A particle in a polyomino of 19 squares

· · A B · · ·
· C D E F G H
· I J K L · ·
M N O P Q · ·
· · R S · · ·

A to S are unit squares. Bound the lowest eigenvalue λ of the continuum −∇² in the lettered region, with ψ = 0 on its walls. How is the kinetic energy shared between the directions?

Bounds, including the ranges in percent, are rounded outwards (lower ones down, upper ones up). Gaps and those ranges come from the printed bounds.

Enlarging the region lowers λ, so the enclosing 7×5 box gives λ ≥ π²(1/49 + 1/25) ≥ 0.5962. Rounding it into a disc of the same area 19 also lowers it (Faber–Krahn), so λ ≥ 2.4048²π/19 ≥ 0.9562. Along a wall-to-wall chord of length ℓ, the kinetic energy is at least π²/ℓ² per unit probability. Summed over the axis-parallel chords through a point, 1/ℓ² is 1/36 + 1/25 = 61/900 in D and E; 1/25 + 1/25 = 2/25 in O and P; 1/25 + 1/16 = 41/400 in J and K; 1/36 + 1/9 = 5/36 in C and F; 1/25 + 1/9 = 34/225 in N and Q; 1/16 + 1/9 = 25/144 in I and L; and no less in A, B, G, H, M, R and S. So λ ≥ 61π²/900 ≥ 0.6689.

The inscribed 4×3 rectangle CDEFIJKLNOPQ gives λ ≤ 25π²/144 ≤ 1.714. A better trial state mixes the normalized ground states of two rectangles, each extended by zero: u₁ on CDEFIJKLNOPQ (4×3, level 1.714) and u₂ on ABDEJKOPRS (2×5, level 2.863). Where they overlap, (∫uᵢuⱼ, ∫∇uᵢ·∇uⱼ) is (0.768, 0.778) for u₁u₂. These are rounded to the safe side, and ψ = 10u₁ + 3u₂ has ∫ψ² ≥ 155.08 and ∫|∇ψ|² ≤ 243.847, so λ ≤ 1.573.

Hersch's method gives each shared edge its own number p, and adds p∫ψ² over that edge to the energy on one side and −p∫ψ² on the other, which changes nothing in total. Each square then separates into intervals with these Robin coefficients at their ends (∞ at walls), and λ is at least the lowest square's level. The table gives each interval's two coefficients and its ground state, with rounded constants and coordinates measured within the square, and adds up the exact levels, each rounded down.

square | x ends: ground state | y ends: ground state | level ≥
A | (∞, −0.01): sin(1.56x) | (−1.37, ∞): sinh(1.09(1−y)) | 2.447 − 1.196 = 1.251
B | (0.01, ∞): sin(1.58(1−x)) | (−1.38, ∞): sinh(1.11(1−y)) | 2.487 − 1.231 = 1.256
C | (∞, −1.15): sinh(0.681x) | (−0.36, ∞): sin(1.30(1−y)) | −0.464 + 1.692 = 1.228
D | (1.15, 0): cos(0.904(1−x)) | (−0.34, 1.37): sin(0.646(1−y) + 0.44) | 0.817 + 0.416 = 1.233
E | (0, 1.09): cos(0.887x) | (−0.33, 1.38): sin(0.661(1−y) + 0.45) | 0.787 + 0.437 = 1.224
F | (−1.09, 2.94): sinh(0.925(1−x) + 0.33) | (−0.18, ∞): sin(1.45(1−y)) | −0.856 + 2.093 = 1.237
G | (−2.94, 2.95): sinh(2.94(1−x) + 3.2) | (∞, ∞): sin(πy) | −8.644 + 9.869 = 1.225
H | (−2.95, ∞): sinh(2.93(1−x)) | (∞, ∞): sin(πy) | −8.605 + 9.869 = 1.264
I | (∞, −0.75): sin(0.845x) | (0.18, 0.36): cos(0.714y − 0.25) | 0.713 + 0.509 = 1.222
J | (0.75, 0): cos(0.771(1−x)) | (0.33, 0.34): cos(0.796y − 0.39) | 0.594 + 0.634 = 1.228
K | (0, 0.75): cos(0.771x) | (0.34, 0.33): cos(0.796y − 0.40) | 0.594 + 0.634 = 1.228
L | (−0.75, ∞): sin(0.845(1−x)) | (0.36, 0.18): cos(0.714y − 0.47) | 0.713 + 0.509 = 1.222
M | (∞, −2.95): sinh(2.93x) | (∞, ∞): sin(πy) | −8.605 + 9.869 = 1.264
N | (2.95, −1.09): sinh(0.924x + 0.32) | (∞, −0.18): sin(1.45y) | −0.854 + 2.093 = 1.239
O | (1.09, 0): cos(0.887(1−x)) | (1.38, −0.33): sin(0.661y + 0.45) | 0.787 + 0.437 = 1.224
P | (0, 1.15): cos(0.904x) | (1.37, −0.34): sin(0.646y + 0.44) | 0.817 + 0.416 = 1.233
Q | (−1.15, ∞): sinh(0.681(1−x)) | (∞, −0.36): sin(1.30y) | −0.464 + 1.692 = 1.228
R | (∞, 0.01): sin(1.58x) | (∞, −1.38): sinh(1.11y) | 2.487 − 1.231 = 1.256
S | (−0.01, ∞): sin(1.56(1−x)) | (∞, −1.37): sinh(1.09y) | 2.447 − 1.196 = 1.251

Hence λ ≥ 1.222, set by I and L. Subdividing tightens this. Each row below uses the optimal p on its grid for the lower bound, and Rayleigh–Ritz with piecewise biquadratic functions for the upper one. Graded parts grow as 1:3:5:… from both ends.

parts per side | numbers p | functions | lower | upper | gap/upper | time
1 | 26 | 53 | 1.230 | 1.321 | 6.9% | 9 ms
2 equal | 128 | 257 | 1.262 | 1.311 | 3.7% | 20 ms
4 equal | 560 | 1121 | 1.283 | 1.307 | 1.8% | 50 ms
8 equal | 2336 | 4673 | 1.294 | 1.305 | 0.84% | 0.2 s
8 graded | 2336 | 4673 | 1.2986 | 1.3039 | 0.41% | 0.2 s
16 graded | 9536 | 19073 | 1.3022 | 1.3038 | 0.12% | 1.2 s

The certificate's 1.222 closes 76% of the gap between Faber–Krahn's 0.9562 and the upper bound 1.3038.

Let T be the ground state's kinetic energy along the x axis. Multiplying that term by t is the same as dividing lengths along the axis by √t, and the new level is at most 1.3038 + (t − 1)T.

t | lower | upper | hence
0.25 | 0.7127 | 0.7141 | T ≤ 0.789
0.64 | 1.0380 | 1.0402 | T ≤ 0.739
0.81 | 1.1649 | 1.1674 | T ≤ 0.732
1.21 | 1.4466 | 1.4495 | T ≥ 0.680
1.44 | 1.6013 | 1.6043 | T ≥ 0.676
4 | 3.1636 | 3.1688 | T ≥ 0.619

With 1.3022 ≤ λ ≤ 1.3038, T is 52% to 57% of λ along x (the best trial state has 54.1%).